Which operators carry a lower bound: 8 electrons in 6 orbitals of biacetyl with its C2–C4 bond stretched to 1.75 Å

Biacetyl (C₄H₆O₂, SMILES CC(=O)C(C)=O, with its heavy atoms numbered from the left), with its C2–C4 bond stretched from 1.54 to 1.75 Å. Bond lengths in Å: C4–O6 1.21. We keep 8 electrons in 6 delocalized RHF/6-31G* orbitals, named by their main parts, and freeze the other 38. Filled in the mean field: 1 = σ(C2–C4), 2 = π(C4–O6) + p(O3) + p(O6), 3 = π(C4–O6), 4 = p(O3) − p(O6) − σ(C2–C4). Empty: 5 = π*(C4–O6), 6 = σ*(C2–C4).

Let a_p and b_p remove an up and a down electron from orbital p, and E_pq = a_p†a_q + b_p†b_q. Then H = Σ h_pq E_pq + ½ Σ (pq|rs) (E_pq E_rs − δ_qr E_ps) is defined by these rounded integrals, with h_pq = h_qp and (pq|rs) = (qp|rs) = (rs|pq). Any others are set to zero. That can drop small repulsion integrals, apart from their mean field, which we add to h. With that and the rounding, this H is only a model of the active space. Energies are in millihartree.
h11 = −3211, h22 = −2976, h33 = −3228, h44 = −2860, h55 = −2821, h66 = −2524, h12 = 201, h13 = −80, h14 = 50, h15 = −4, h16 = 79, h23 = −112, h24 = 326, h25 = 65, h26 = −18, h34 = −120, h35 = 177, h36 = 6, h45 = −2, h46 = −160
(11|11) = 525, (11|22) = 336, (11|33) = 343, (11|44) = 376, (11|55) = 402, (11|66) = 531, (22|22) = 435, (22|33) = 403, (22|44) = 412, (22|55) = 366, (22|66) = 334, (33|33) = 547, (33|44) = 375, (33|55) = 500, (33|66) = 348, (44|44) = 414, (44|55) = 354, (44|66) = 373, (55|55) = 564, (55|66) = 426, (66|66) = 576
(12|12) = 71, (13|13) = 20, (14|14) = 89, (15|15) = 21, (16|16) = 120, (23|23) = 40, (24|24) = 197, (25|25) = 26, (26|26) = 28, (34|34) = 39, (35|35) = 132, (36|36) = 11, (45|45) = 12, (46|46) = 58, (56|56) = 23
(11|14) = −102, (11|25) = 20, (11|26) = 43, (11|35) = 48, (11|36) = −17, (22|12) = −15, (22|14) = 53, (22|24) = −25, (22|25) = −29, (22|26) = −33, (22|35) = −57, (22|36) = 13, (22|46) = 11, (33|12) = −89, (33|13) = 42, (33|14) = 25, (33|16) = −39, (33|23) = 53, (33|24) = −143, (33|25) = −27, (33|26) = −14, (33|34) = 61, (33|35) = −89, (33|36) = 8, (33|46) = 69, (44|14) = 22, (44|23) = −18, (44|25) = −16, (44|26) = −23, (44|35) = −35, (44|36) = 10, (55|12) = −82, (55|13) = 32, (55|14) = −32, (55|16) = −83, (55|23) = 62, (55|24) = −112, (55|26) = 16, (55|34) = 43, (55|35) = 9, (55|46) = 79, (66|14) = −108, (66|25) = 26, (66|26) = 54, (66|35) = 63, (66|36) = −22
(12|13) = −23, (12|16) = 33, (12|23) = −38, (12|24) = 108, (12|25) = 9, (12|34) = −41, (12|35) = 29, (12|46) = −53, (13|15) = 9, (13|16) = −13, (13|23) = 8, (13|24) = −41, (13|34) = 18, (13|35) = −13, (13|45) = −8, (13|46) = 21, (13|56) = −13, (14|23) = −14, (14|25) = −23, (14|26) = −42, (14|35) = −54, (14|36) = 16, (15|34) = −8, (15|36) = −11, (15|45) = −9, (15|56) = −19, (16|23) = −16, (16|25) = −15, (16|35) = −38, (16|46) = −57, (23|24) = −59, (23|25) = −8, (23|26) = 9, (23|34) = 14, (23|35) = −10, (23|45) = 9, (23|46) = 27, (24|25) = 28, (24|34) = −71, (24|35) = 73, (24|46) = −73, (25|26) = 16, (25|35) = 49, (26|35) = 33, (26|36) = −8, (34|35) = −29, (34|46) = 28, (35|36) = −16, (35|46) = −12, (36|56) = 10, (45|56) = 13

E₀ is the lowest energy of this finite-basis H for 8 electrons with total spin 0. ⟨H⟩ is linear in the moments γ_pq = ⟨E_pq⟩ and Γ(pq|rs) = ⟨E_pq E_rs⟩ − δ_qr γ_ps, the spin-free one- and two-electron reduced density matrices (RDMs). As H is real, we can take the state to be real, with γ_pq = γ_qp and Γ(pq|rs) = Γ(rs|pq) = Γ(qp|sr). Minimizing ⟨H⟩ over all values of the moments that meet a chosen set of necessary conditions is a semidefinite program, and gives a lower bound (the variational 2-RDM method, or bootstrap).

Our operators are the excitations E_pq, the triplet excitations M_pq = √6 b_p†a_q, the singlet pairs S_pq = b_q a_p + b_p a_q, the triplet pairs T_pq = √6 a_q a_p, the hole pairs S† and T†, and c_p = √2 a_p and c†. The square roots only clear fractions. Averaging a state over all directions of its spin leaves γ and Γ unchanged, so we always do so, for trial states too. Then γ and Γ determine the averages of our operators' products. Normal ordering gives
⟨M_pq†M_rs⟩ = 3δ_pr γ_qs − Γ(qp|rs) − 2Γ(qs|rp)
⟨S_pq†S_rs⟩ = Γ(pr|qs) + Γ(ps|qr)
⟨T_pq†T_rs⟩ = Γ(pr|qs) − Γ(ps|qr)
For holes, add 2δ_pq w_rs + 2δ_rs w_pq − δ_ps w_rq − δ_rq w_ps to each Γ(pq|rs), where w = δ − γ.

The N-representability conditions that we impose are:
- Sum rules, two for the number of electrons and one for the total spin: Σ γ_pp = 8, Σ_r Γ(pq|rr) = 7γ_pq and Σ_r Γ(pr|rq) = −2γ_pq.
- Box bounds: 0 ≤ γ_pp ≤ 2, 0 ≤ Γ(pp|qq) ≤ 4, and any other γ is within ±1 and Γ within ±2.
- ⟨A†A⟩ ≥ 0 for each single operator A above.
- The square O†O has ⟨O†O⟩ ≥ 0 for every real combination O of the operators in a chosen basis, so that their moment matrix ⟨A†B⟩ is positive semidefinite. It has a block for each type of operator, and the constant 1 counts as type E. Complete blocks give the P (S, T), Q (S†, T†) and G (E, M) conditions.

This H is small enough to diagonalize, so we do that first. To make a trial state, we take the main kets of the exact lowest state, and optimize and round their amplitudes. This trial state, which we don't normalize, gives an upper bound. In its kets, pq creates the singlet pair a_p†b_q† + a_q†b_p†, and pp creates a_p†b_p†.
ψ = 500|11 22 33 44⟩ − 72|11 22 44 55⟩ − 36|22 33 44 66⟩ + 26|11 23 44 55⟩ − 24|11 22 33 66⟩ − 24|14 22 33 66⟩ + 15|11 22 35 44⟩ − 11|11 26 35 44⟩ − 11|11 33 44 55⟩ − 7|13 22 44 56⟩ + 6|11 22 35 46⟩ + 6|11 22 44 56⟩ + 6|11 25 33 44⟩ − 6|11 33 44 66⟩ + 6|16 22 35 44⟩ + 6|22 44 55 66⟩ − 5|11 22 33 46⟩ + 5|11 26 44 55⟩ − 5|11 33 44 56⟩ − 5|22 33 44 55⟩ − 4|11 22 33 55⟩ + 4|16 25 33 44⟩ − 3|11 22 36 44⟩ + 3|11 22 55 66⟩ − 3|14 22 33 55⟩ + 3|14 22 55 66⟩ − 3|16 22 44 55⟩ + 2|11 22 34 56⟩ − 2|11 22 46 55⟩ − 2|11 23 44 66⟩ − 2|22 35 44 66⟩ − 2|23 44 55 66⟩ + |11 24 35 66⟩ − |14 23 55 66⟩
Its energy is U ≈ −14610.885, and its correlation energy, counted from its first ket, is 50. The orbitals hold 1.98, 1.99, 1.95, 1.99, 0.06 and 0.03 electrons. By the gap we mean U minus the lower bound, and by a gain or loss a rise or fall of the lower bound. We also use E₀ to judge our progress and decide when to stop.

We start with all 157 operators in the basis. The bound is then −14613.115, and the gap is 2.230. Adding the T1 and T2 conditions as well, ⟨O†O + OO†⟩ ≥ 0 for every cubic O, would leave 0.419. The question is which of our operators the bound needs, if we let the gap grow to a limit of about 10.3. Choices are made before rounding, and ties or very near ties are broken arbitrarily. Gains, losses and computed bounds follow from the rounded gaps, so a very small gain or loss shows as zero. Moments, matrix entries, weights and other diagnostics are each rounded from unrounded values, so they can disagree in the last digits, or show as zero when small. Numbers are computed in floating point unless they are called proved. Proved bounds are rounded outwards, and the windows between them come from the printed numbers, as do percentages. By the minimizer we mean the optimal moments, taken near their analytic centre if they aren't unique.

Leaving aside the smallest blocks:
block | operators | gap without it | gap with no other block
E | 37 | 36.3 | 55.0
M | 36 | 4.63 | 2292
S | 21 | 2.857 | 10971
S† | 21 | 8.04 | 9081
T | 15 | 2.230 | 21303
T† | 15 | 4.64 | 20996

The dual solution is a certificate: it writes ⟨H⟩ as the bound plus nonnegative terms, such as weighted squares. A term's slack is its value in ψ, so the slacks add up to the gap and show where the bound, or ψ, falls short. In a tight certificate, an operator's square can therefore have a large weight only if the operator nearly annihilates ψ. A certificate's split into squares isn't unique, so squares that we quote in different places can come from different splits.

These are some of the certificate's main squares:
weight | operator | slack
202 | E35 + 0.39 E66 + 0.36 E11 − 0.69 + … | 0.32
170 | E16 − 0.27 E41 − 0.23 E46 + 0.28 + … | 0.08
58 | S11† + 0.62 S44† + 0.4 S22† + 0.32 S12† + … | 0.06
46 | M16 − 0.47 M66 + 0.45 M26 − 0.33 M41 + … | 0.14
28 | M35 + 0.77 M26 + 0.41 M25 − 0.4 M46 + … | 0.08
Since E35 puts an electron into the nearly full π(C4–O6), it nearly annihilates ψ, and its square averages to only 0.057 there.
Since E16 puts an electron into the nearly full σ(C2–C4), it nearly annihilates ψ, and its square averages to only 0.018 there.

We first remove the whole of blocks T, c and c†, which leaves a gap of 2.230. We then try removing each operator in turn, and drop E22, M12, M13, M43, M44, M54, M56, M65, S12, S13, S15, S24, S26, S34, S36, S45 and S56, which add little. That leaves a gap of 2.277. From here we remove one operator at a time. Removing an operator is like adding an infinite ε to its diagonal entry in the moment matrix. As ε grows, the bound falls at the rate Z, the operator's diagonal entry in the certificate's Gram matrix. But Z shrinks as other operators take over, at first over the range r = −Z/(dZ/dε). So Zr is a rough guide to the loss. It is usually too low, and far too low if the others can't take over fully. One extra solve gives Z and r for every operator, from the interior-point solver's Hessian on the central path at a barrier weight of gap/200. The first time, we try every removal by solving again. After that we try the four with the least Zr, five at random, and those that lost least when last tried. We take the one that loses least, and the tables show it with a random sample of the others that we tried.

Next we remove these, with the gap after each: M11 → 2.284; M32 → 2.290; S15† → 2.300; the constant → 2.308; M15 → 2.317; M45 → 2.325; S25 → 2.335; M31 → 2.346; M21 → 2.350; M42 → 2.361; M51 → 2.374; M34 → 2.391; M24 → 2.395; M23 → 2.413; M63 → 2.427; T14† → 2.457.

With 97 operators left, the gap is 2.457. We try 11 removals, and show 6.
operator | Z | r | Zr | loss
E45 | 17 | 0.0025 | 0.043 | 0.055
M41 | 11 | 0.0080 | 0.088 | 0.155
S35 | 1.9 | 0.013 | 0.025 | 0.031
S66 | 28 | 0.0084 | 0.24 | 0.72
S11† | 69 | 0.014 | 1.0 | 2.45
T46† | 12 | 0.0025 | 0.030 | 0.061
We remove S35, which takes a singlet pair from π(C4–O6) and π*(C4–O6).

Next we remove these, with the gap after each: S16 → 2.521; S46 → 2.522; S23 → 2.543.

With 93 operators left, the gap is 2.543. We try 10 removals, and show 5.
operator | Z | r | Zr | loss
E43 | 12 | 0.0033 | 0.040 | 0.096
M66 | 6.2 | 0.0050 | 0.031 | 0.046
S56† | 0.29 | 1.4 | 0.41 | 0.53
T16† | 55 | 0.0021 | 0.12 | 0.212
T46† | 11 | 0.0029 | 0.032 | 0.063
We remove M66, which flips the spin in σ*(C2–C4).

With 92 operators left, the gap is 2.589. We try 12 removals, and show 7.
operator | Z | r | Zr | loss
E24 | 21 | 0.0033 | 0.069 | 0.092
E43 | 12 | 0.0034 | 0.041 | 0.116
E55 | 23 | 0.019 | 0.44 | 2.72
M22 | 3.0 | 0.014 | 0.042 | 0.052
M26 | 20 | 0.0053 | 0.11 | 0.361
T23† | 124 | 0.015 | 1.9 | 1.34
T46† | 12 | 0.0027 | 0.032 | 0.072
We remove M22.

Next we remove these, with the gap after each: M33 → 2.693; M14 → 2.753.

With 89 operators left, the gap is 2.753. We try 9 removals, and show 6.
operator | Z | r | Zr | loss
E12 | 16 | 0.0093 | 0.15 | 1.22
E21 | 20 | 0.0026 | 0.052 | 0.065
E23 | 14 | 0.0029 | 0.041 | 0.089
E61 | 3.4 | 0.65 | 2.2 | 6.77
S45† | 5.2 | 0.0071 | 0.037 | 0.043
T46† | 13 | 0.0024 | 0.031 | 0.081
We remove S45†.
The new minimizer has this moment matrix. For A = S23†, B = S33†, C = S45† and D = S56†,
⟨A†A⟩ = 2 − γ22 − γ33 + Γ(22|33) + Γ(23|32) = 0.01360
⟨A†B⟩ = −2γ23 + 2Γ(23|33) = 0.02929, ⟨B†B⟩ = 4 − 4γ33 + 2Γ(33|33) = 0.0867
⟨A†C⟩ = Γ(24|35) + Γ(25|34) = −0.00182, ⟨B†C⟩ = 2Γ(34|35) = 0.0054, ⟨C†C⟩ = 2 − γ44 − γ55 + Γ(44|55) + Γ(45|54) = 0.0086
⟨A†D⟩ = Γ(25|36) + Γ(26|35) = −0.0550, ⟨B†D⟩ = 2Γ(35|36) = 0.064, ⟨C†D⟩ = −γ46 + Γ(45|56) + Γ(46|55) = 0.013, ⟨D†D⟩ = 2 − γ55 − γ66 + Γ(55|66) + Γ(56|65) = 1.92
So O = A − 0.4B + 0.4C + 0.04D has ⟨O†O⟩ = −0.00073, against 0.0020 in ψ.

Next we remove these, with the gap after each: E21 → 2.872; M41 → 2.957.

With 86 operators left, the gap is 2.957. We try 11 removals, and show 8.
operator | Z | r | Zr | loss
E31 | 5.8 | 0.031 | 0.18 | 0.26
E43 | 15 | 0.0045 | 0.068 | 6.64
M36 | 2.7 | 0.023 | 0.062 | 0.23
M62 | 0.019 | 3.6 | 0.068 | 0.10
S22 | 0.026 | 2.7 | 0.070 | 0.10
T26† | 55 | 0.014 | 0.77 | 0.70
T45† | 35 | 0.011 | 0.39 | 0.66
T46† | 14 | 0.0026 | 0.036 | 0.07
We remove T46†.
The new minimizer has γ55 = 0.065 (0.059 in ψ) and γ66 = 0.0330 (0.0296 in ψ). For A = T46† and B = T35†,
⟨A†A⟩ = 6 − 3γ44 − 3γ66 + Γ(44|66) − Γ(46|64) = 0
⟨A†B⟩ = Γ(34|56) − Γ(36|54) = −0.0032, ⟨B†B⟩ = 6 − 3γ33 − 3γ55 + Γ(33|55) − Γ(35|53) = 0.0013
So O = A + 0.8B has ⟨O†O⟩ = −0.0043, against 0.0011 in ψ.

Next we remove these, with the gap after each: M62 → 3.11; S22 → 3.24; E23 → 3.37; E51 → 3.60.

With 81 operators left, the gap is 3.60. We try 10 removals, and show 6.
operator | Z | r | Zr | loss
E43 | 12 | 0.0072 | 0.086 | 6.91
E54 | 0.11 | 1.2 | 0.13 | 0.24
E63 | 0.16 | 1.4 | 0.22 | 0.39
M36 | 1.5 | 0.042 | 0.063 | 0.22
S33 | 0.064 | 1.6 | 0.10 | 0.23
S34† | 71 | 0.020 | 1.4 | 3.49
We remove M36, which moves an electron from σ*(C2–C4) to π(C4–O6) and flips its spin.
The new minimizer has Γ(35|36) = 0.052 (0.023 in ψ; coefficient −32 in ⟨H⟩, counting every term with this moment) and Γ(33|55) = 0.026 (0.021 in ψ). For A = M35, B = M36, C = M53 and D = M52,
⟨A†A⟩ = 3γ55 − 2Γ(33|55) − Γ(35|53) = 0.150
⟨A†B⟩ = 3γ56 − 2Γ(33|56) − Γ(35|63) = 0.0127, ⟨B†B⟩ = 3γ66 − 2Γ(33|66) − Γ(36|63) = 0.034
⟨A†C⟩ = −3Γ(35|35) = 0.846, ⟨B†C⟩ = −3Γ(35|36) = −0.157, ⟨C†C⟩ = 3γ33 − 2Γ(33|55) − Γ(35|53) = 5.78
⟨A†D⟩ = −3Γ(25|35) = 0.31, ⟨B†D⟩ = −Γ(25|36) − 2Γ(26|35) = 0.13, ⟨C†D⟩ = 3γ23 − 2Γ(23|55) − Γ(25|53) = 0.00, ⟨D†D⟩ = 3γ22 − 2Γ(22|55) − Γ(25|52) = 5.79
So O = A − 0.8B − 0.17C − 0.04D has ⟨O†O⟩ = −0.019, against 0.010 in ψ.

Next we remove S33, which leaves a gap of 4.04.

With 79 operators left, the gap is 4.04. We try 11 removals, and show 7.
operator | Z | r | Zr | loss
E13 | 31 | 0.010 | 0.31 | 2.47
E43 | 12 | 0.0070 | 0.084 | 6.57
M25 | 6.2 | 0.019 | 0.12 | 0.25
M35 | 29 | 0.051 | 1.5 | 1.59
M46 | 21 | 0.0082 | 0.17 | 0.22
T16† | 62 | 0.0016 | 0.10 | 0.24
T45† | 32 | 0.016 | 0.51 | 0.75
We remove M46.
The new minimizer has Γ(34|65) = −0.011 (−0.002 in ψ; coefficient 0 in ⟨H⟩) and Γ(33|55) = 0.025 (0.021 in ψ). For A = M35, B = M46, C = M53 and D = M52,
⟨A†A⟩ = 3γ55 − 2Γ(33|55) − Γ(35|53) = 0.151
⟨A†B⟩ = −2Γ(34|65) − Γ(35|64) = 0.031, ⟨B†B⟩ = 3γ66 − 2Γ(44|66) − Γ(46|64) = 0.029
⟨A†C⟩ = −3Γ(35|35) = 0.853, ⟨B†C⟩ = −Γ(35|46) − 2Γ(36|45) = 0.002, ⟨C†C⟩ = 3γ33 − 2Γ(33|55) − Γ(35|53) = 5.78
⟨A†D⟩ = −3Γ(25|35) = 0.31, ⟨B†D⟩ = −Γ(25|46) − 2Γ(26|45) = −0.01, ⟨C†D⟩ = 3γ23 − 2Γ(23|55) − Γ(25|53) = 0.00, ⟨D†D⟩ = 3γ22 − 2Γ(22|55) − Γ(25|52) = 5.79
So O = A − 0.7B − 0.15C − 0.05D has ⟨O†O⟩ = −0.021, against 0.011 in ψ.

Next we remove these, with the gap after each: M64 → 4.37; E54 → 4.62.

With 76 operators left, the gap is 4.62. We try 10 removals, and show 8.
operator | Z | r | Zr | loss
E24 | 25 | 0.0073 | 0.18 | 13.48
E43 | 14 | 0.0094 | 0.13 | 6.47
E63 | 0.26 | 1.6 | 0.42 | 0.78
M26 | 5.4 | 0.020 | 0.11 | 0.29
M52 | 0.14 | 3.1 | 0.43 | 0.73
S55 | 1.2 | 0.23 | 0.28 | 0.61
S44† | 73 | 0.042 | 3.1 | 5.28
T16† | 67 | 0.0018 | 0.12 | 0.35
We remove M26.
The new minimizer has Γ(25|36) = 0.00 (0.04 in ψ; coefficient 0 in ⟨H⟩) and Γ(33|55) = 0.031 (0.021 in ψ). For A = M35, B = M26, C = M53 and D = M52,
⟨A†A⟩ = 3γ55 − 2Γ(33|55) − Γ(35|53) = 0.150
⟨A†B⟩ = −2Γ(23|56) − Γ(26|53) = −0.009, ⟨B†B⟩ = 3γ66 − 2Γ(22|66) − Γ(26|62) = 0.015
⟨A†C⟩ = −3Γ(35|35) = 0.852, ⟨B†C⟩ = −2Γ(25|36) − Γ(26|35) = 0.083, ⟨C†C⟩ = 3γ33 − 2Γ(33|55) − Γ(35|53) = 5.77
⟨A†D⟩ = −3Γ(25|35) = 0.31, ⟨B†D⟩ = −3Γ(25|26) = 0.11, ⟨C†D⟩ = 3γ23 − 2Γ(23|55) − Γ(25|53) = 0.00, ⟨D†D⟩ = 3γ22 − 2Γ(22|55) − Γ(25|52) = 5.78
So O = A + 0.9B − 0.16C − 0.1D has ⟨O†O⟩ = −0.027, against 0.016 in ψ.

Next we remove these, with the gap after each: M25 → 5.12; M55 → 5.33; T16† → 5.61; S55 → 5.92; E31 → 6.22; M52 → 6.66; E32 → 7.10; S44 → 7.67.

With 67 operators left, the gap is 7.67. We try 10 removals, and show 8.
operator | Z | r | Zr | loss
E16 | 256 | 0.027 | 6.9 | 49.5
E61 | 4.2 | 1.4 | 5.9 | 10.27
M16 | 8.4 | 0.030 | 0.25 | 0.78
M61 | 0.13 | 2.3 | 0.30 | 0.55
S11 | 0.17 | 1.2 | 0.20 | 0.18
S14 | 0.31 | 0.66 | 0.20 | 0.18
S44† | 74 | 0.080 | 5.9 | 29.1
T45† | 26 | 0.022 | 0.57 | 1.15
We remove S11, which takes a singlet pair from σ(C2–C4).
The new minimizer has Γ(16|16) = −0.168 (−0.142 in ψ; coefficient 120 in ⟨H⟩), Γ(66|66) = 0.0192 (0.024 in ψ), Γ(16|46) = 0.111 (0.094 in ψ; coefficient −114 in ⟨H⟩), Γ(11|11) = 1.98, Γ(11|14) = 0.00, Γ(11|44) = 3.94 and Γ(14|41) = −1.96. For O = S66 + 0.1 S11 − 0.1 S14,
⟨O†O⟩ = 2Γ(66|66) + 0.02Γ(11|11) + 0.01[Γ(11|44) + Γ(14|41)] + 0.4Γ(16|16) − 0.4Γ(16|46) − 0.04Γ(11|14) = 0.0384 + 0.0396 + 0.0198 − 0.0672 − 0.0444 + 0.0000 = −0.0138, against 0.013 in ψ.

Next we remove these, with the gap after each: S14 → 7.85; S66 → 7.85; M61 → 8.27.

With 63 operators left, the gap is 8.27. We try 9 removals, and show 7.
operator | Z | r | Zr | loss
E13 | 10 | 0.019 | 0.19 | 52.6
M16 | 1.9 | 0.062 | 0.12 | 0.28
M35 | 6.0 | 0.030 | 0.18 | 0.29
M53 | 0.20 | 0.90 | 0.18 | 0.29
S34† | 88 | 0.0064 | 0.56 | 240.5
S55† | 2.7 | 2.6 | 7.0 | 107.7
T56† | 0.095 | 5.3 | 0.50 | 0.66
We remove M16, which moves an electron from σ*(C2–C4) to σ(C2–C4) and flips its spin.
The new minimizer has Γ(13|56) = −0.004 (0.017 in ψ; coefficient −26 in ⟨H⟩) and Γ(15|36) = 0.08 (0.00 in ψ; coefficient −22 in ⟨H⟩). For A = M35, B = M16 and C = M53,
⟨A†A⟩ = 3γ55 − 2Γ(33|55) − Γ(35|53) = 0.140
⟨A†B⟩ = −2Γ(13|56) − Γ(16|53) = 0.025, ⟨B†B⟩ = 3γ66 − 2Γ(11|66) − Γ(16|61) = 0.06
⟨A†C⟩ = −3Γ(35|35) = 0.90, ⟨B†C⟩ = −2Γ(15|36) − Γ(16|35) = −0.24, ⟨C†C⟩ = 3γ33 − 2Γ(33|55) − Γ(35|53) = 5.76
So O = A − 0.7B − 0.2C has ⟨O†O⟩ = −0.062, against 0.063 in ψ.

Next we remove these, with the gap after each: M35 → 8.56; M53 → 8.56; T45† → 9.12.

With 59 operators left, the gap is 9.12. We try 10 removals, and show 9.
operator | Z | r | Zr | loss
E13 | 14 | 0.022 | 0.31 | 52.8
E14 | 48 | 0.019 | 0.91 | 4.06
E24 | 32 | 0.013 | 0.42 | 14.42
E34 | 8.8 | 0.040 | 0.35 | 4.02
E44 | 15 | 0.052 | 0.78 | 4.21
E52 | 1.5 | 1.9 | 2.9 | 5.15
S46† | 24 | 0.018 | 0.43 | 0.85
T15† | 11 | 0.024 | 0.26 | 0.38
T56† | 0.087 | 4.9 | 0.43 | 0.65
We remove T15†, which puts a triplet pair into σ(C2–C4) and π*(C4–O6).
The new minimizer has γ55 = 0.074 (0.059 in ψ). For A = T15†, B = T25† and C = T36†,
⟨A†A⟩ = 6 − 3γ11 − 3γ55 + Γ(11|55) − Γ(15|51) = 0.009
⟨A†B⟩ = −3γ12 + Γ(12|55) − Γ(15|52) = 0.008, ⟨B†B⟩ = 6 − 3γ22 − 3γ55 + Γ(22|55) − Γ(25|52) = 0.005
⟨A†C⟩ = Γ(13|56) − Γ(16|53) = 0.038, ⟨B†C⟩ = Γ(23|56) − Γ(26|53) = −0.025, ⟨C†C⟩ = 6 − 3γ33 − 3γ66 + Γ(33|66) − Γ(36|63) = 0.12
So O = A − 0.9B − 0.4C has ⟨O†O⟩ = −0.031, against 0.039 in ψ.

Next we remove E63, which leaves a gap of 10.15.

Every removal that we try now would take the gap past our limit, so we stop. A check of all the removals shows that the cheapest, of T56†, would raise it to 11.07. We end with these 57 operators, for which the bound is −14621.04 and the gap is 10.15:
Block E: all but the constant, E21, E22, E23, E31, E32, E51, E54 and E63
Block S†: all but S15† and S45†
Block T†: all but T14†, T15†, T16†, T45† and T46†

Losses don't add. Two operators that can stand in for each other lose more together than the sum, and two that need each other lose less. We try a random 40 of the 1091 pairs that share an orbital or a block. These are the three that lose most relative to the sum, the two that lose least, and three more at random:
A | B | without A | without B | without both
E13 | S23† | 136.3 | 403 | 975
E26 | S24† | 5.55 | 99.5 | 194.4
E26 | S66† | 5.55 | 39.3 | 99.7
E42 | S22† | 29.7 | 697 | 1159
S11† | S34† | 371 | 241.1 | 612
S36† | S56† | 51.9 | 20.2 | 67.8
S44† | S55† | 30.8 | 117.4 | 124.5
T12† | T35† | 6.86 | 1.93 | 10.32

The sum-of-squares certificate for the conditions that we chose, rounded to rational numbers and verified in exact arithmetic, proves E₀ ≥ −14621.04. These are some of its main squares:
weight | operator | slack
302 | E16 − 0.25 E46 + 0.17 E24 − 0.14 E55 + … | 0.7
202 | E35 + 0.34 E42 + 0.3 E25 + 0.29 E26 + … | 0.7
185 | S23† − 0.18 S25† − 0.11 S44† − 0.1 S14† + … | 0.1
164 | S14† − 0.28 S26† + 0.17 S22† − 0.09 S34† + … | 0.4
139 | E46 − 0.23 E66 − 0.23 E42 + 0.22 E14 + … | 0.3
120 | S11† + 0.2 S44† + 0.16 S16† + 0.11 S22† + … | 0.5
The operator S44† + 0.7 S14† puts an electron into the combination of orbitals φ4 + 0.7φ1 (where φ_p is orbital p), which already holds 2.00 electrons. So its square averages to only 0.00087 in ψ, against 0.0092 for S44† alone.

With the trial state, we have proved −14621.04 ≤ E₀ ≤ −14610.88, a window of 10.16, or 20% of ψ's correlation energy. Our earlier diagonalization gave E₀ ≈ −14611.29, so the lower bound is off by 9.75 and the upper by 0.41.